Band bottom of a square array of quantum dots with plane group p4

A particle in the infinite continuum has H = −∇²/(4π²) + V. The cell is spanned by perpendicular vectors of length 1. With centres in fractional coordinates, V = −0.8 in discs of radius 0.18 centred at (0.15, 3/4), (1/4, 0.15), (3/4, 0.85) and (0.85, 1/4); and V = 0 elsewhere. Bound its least energy E₀.

Bounds are rounded outwards (lower ones down, upper ones up), and each term in a sum's upper bound is rounded up. Percentage widths come from the printed numbers.

The discs fill f = 4×π×0.18² ≈ 0.4071504 of the cell. So ⟨V⟩ ≈ −0.3257203, its variance is σ² ≈ 0.1545, and −0.8 ≤ E₀ ≤ −0.3257. Wave vectors are listed in the reciprocal basis, so exp(2πi G·r) is periodic for integers G = (h, j), and |G|² = h² + j². The ground state is periodic, and every wave but the constant has kinetic energy t = |G|² ≥ 1. Temple's bound is ⟨V⟩ − σ²/(1 − 0.8 − ⟨V⟩) ≥ −0.620. Capping all those t at 1 lowers H to 1 + V minus the projector on the constant. So E is a lower bound if 1 + V − E is positive, with harmonic mean at least 1. At E = −0.4795 that mean is 1/(0.4071504/0.6795 + 0.5928496/1.4795) ≈ 1.00010.

The Fourier coefficients are V(G) = V f F S, where F = 2J₁(x)/x at x = 2π|G| × radius, and S is the mean of exp(−2πi G·r) over the centres. Let w sum |V(G)|² over a set of equivalent G, so that by Parseval the w total σ². Among the first shells, it vanishes for (1, 1). Off the constant, H ≥ t − 0.8, so by the Schur complement any E below 0.2 with Σ w/(t − 0.8 − E) ≤ ⟨V⟩ − E is a lower bound. Try E = −0.3944, with F and w calculated from unrounded values:

G | count | t | x | F | S | w | w/(t − 0.4056) ≤
(1, 0) | 4 | 1 | 1.13 | 0.848 | 0.294 | 0.02638 | 0.04439
(2, 0) | 4 | 4 | 2.26 | 0.483 | −0.655 | 0.04244 | 0.01181
(2, 1) | 4 | 5 | 2.53 | 0.387 | 0.182 | 0.00210 | 0.00046
(1, 2) | 4 | 5 | 2.53 | 0.387 | −0.769 | 0.03770 | 0.00821
(2, 2) | 4 | 8 | 3.20 | 0.164 | 0.309 | 0.00109 | 0.00015
(3, 0) | 4 | 9 | 3.39 | 0.107 | −0.476 | 0.00111 | 0.00013
(3, 1) | 4 | 10 | 3.58 | 0.059 | 0.559 | 0.000460 | 0.00005
(1, 3) | 4 | 10 | 3.58 | 0.059 | −0.559 | 0.000460 | 0.00005

The remaining 0.04276, or 28% of σ², has t ≥ 13 and adds at most 0.00340. The total, 0.06865, is under ⟨V⟩ − E ≥ 0.06867, so E₀ ≥ −0.3944, which beats −0.4795.

In real space, cut out a disc of radius 0.206 around each dot, with a free (Neumann) wall, which can only lower the energy. These don't overlap, and H ≥ 0 between them. At E = −0.616 the radial solution J₀(qr) has q ≈ 2.6952, no node, and u′/u ≈ −0.6738 at r = 0.18. The outer solution, with decay rate 4.9314 and no slope at the wall, has the lower value −0.6740 there. Joined, they make a positive u with Hu ≥ Eu, so E₀ ≥ −0.616, which is no better than −0.3944.

Now keep all waves below t = Λ, and write [g] for a function's matrix in them. Schur's bound subtracts ([V²] − [V]²)/(Λ − 0.8 − E) from [V]. Capping the kinetic energy at Λ replaces [V] by [1/(Λ + V − E)]⁻¹ − Λ + E, since a positive g is at least [1/g]⁻¹. Either way, E is a lower bound if t plus that matrix has no eigenvalue below E.

waves | Λ | Ritz (upper) | Schur | capped | width/(⟨V⟩ − E₀) | time
1 | 1 | −0.32 | −0.54 | −0.48 | 358% | 2 ms
9 | 4 | −0.349 | −0.389 | −0.385 | 81% | 2 ms
21 | 8 | −0.3687 | −0.3758 | −0.3754 | 15% | 3 ms
69 | 25 | −0.3695 | −0.3714 | −0.3713 | 4.0% | 7 ms
193 | 64 | −0.37027 | −0.37061 | −0.37061 | 0.76% | 36 ms
593 | 193 | −0.370375 | −0.370434 | −0.370434 | 0.13% | 0.5 s

So −0.370434 ≤ E₀ ≤ −0.370375. From 69 waves on, the width falls about as Λ^−1.7. The Ritz state has kinetic energy 0.042, and 52% of its weight in the discs, which fill 41%.

Second-order perturbation theory has Σw/t ≈ 0.02638 + 0.01061 + 0.00042 + 0.00754 + 0.00014 + 0.00012 + 0.00005 + 0.00005, plus at most 0.00329. Its energy, in [−0.3744, −0.3710], is provably too low.

At other strengths:

V scaled by | ⟨V⟩ | capped, one wave | E₀ from 193 waves
−1 | 0.3257 | 0.2040 | [0.27953, 0.27979]
0.25 | −0.0814 | −0.0914 | [−0.08432, −0.08430]
1 | −0.3257 | −0.4795 | [−0.37061, −0.37027]
4 | −1.3029 | −2.6853 | [−1.8920, −1.8866]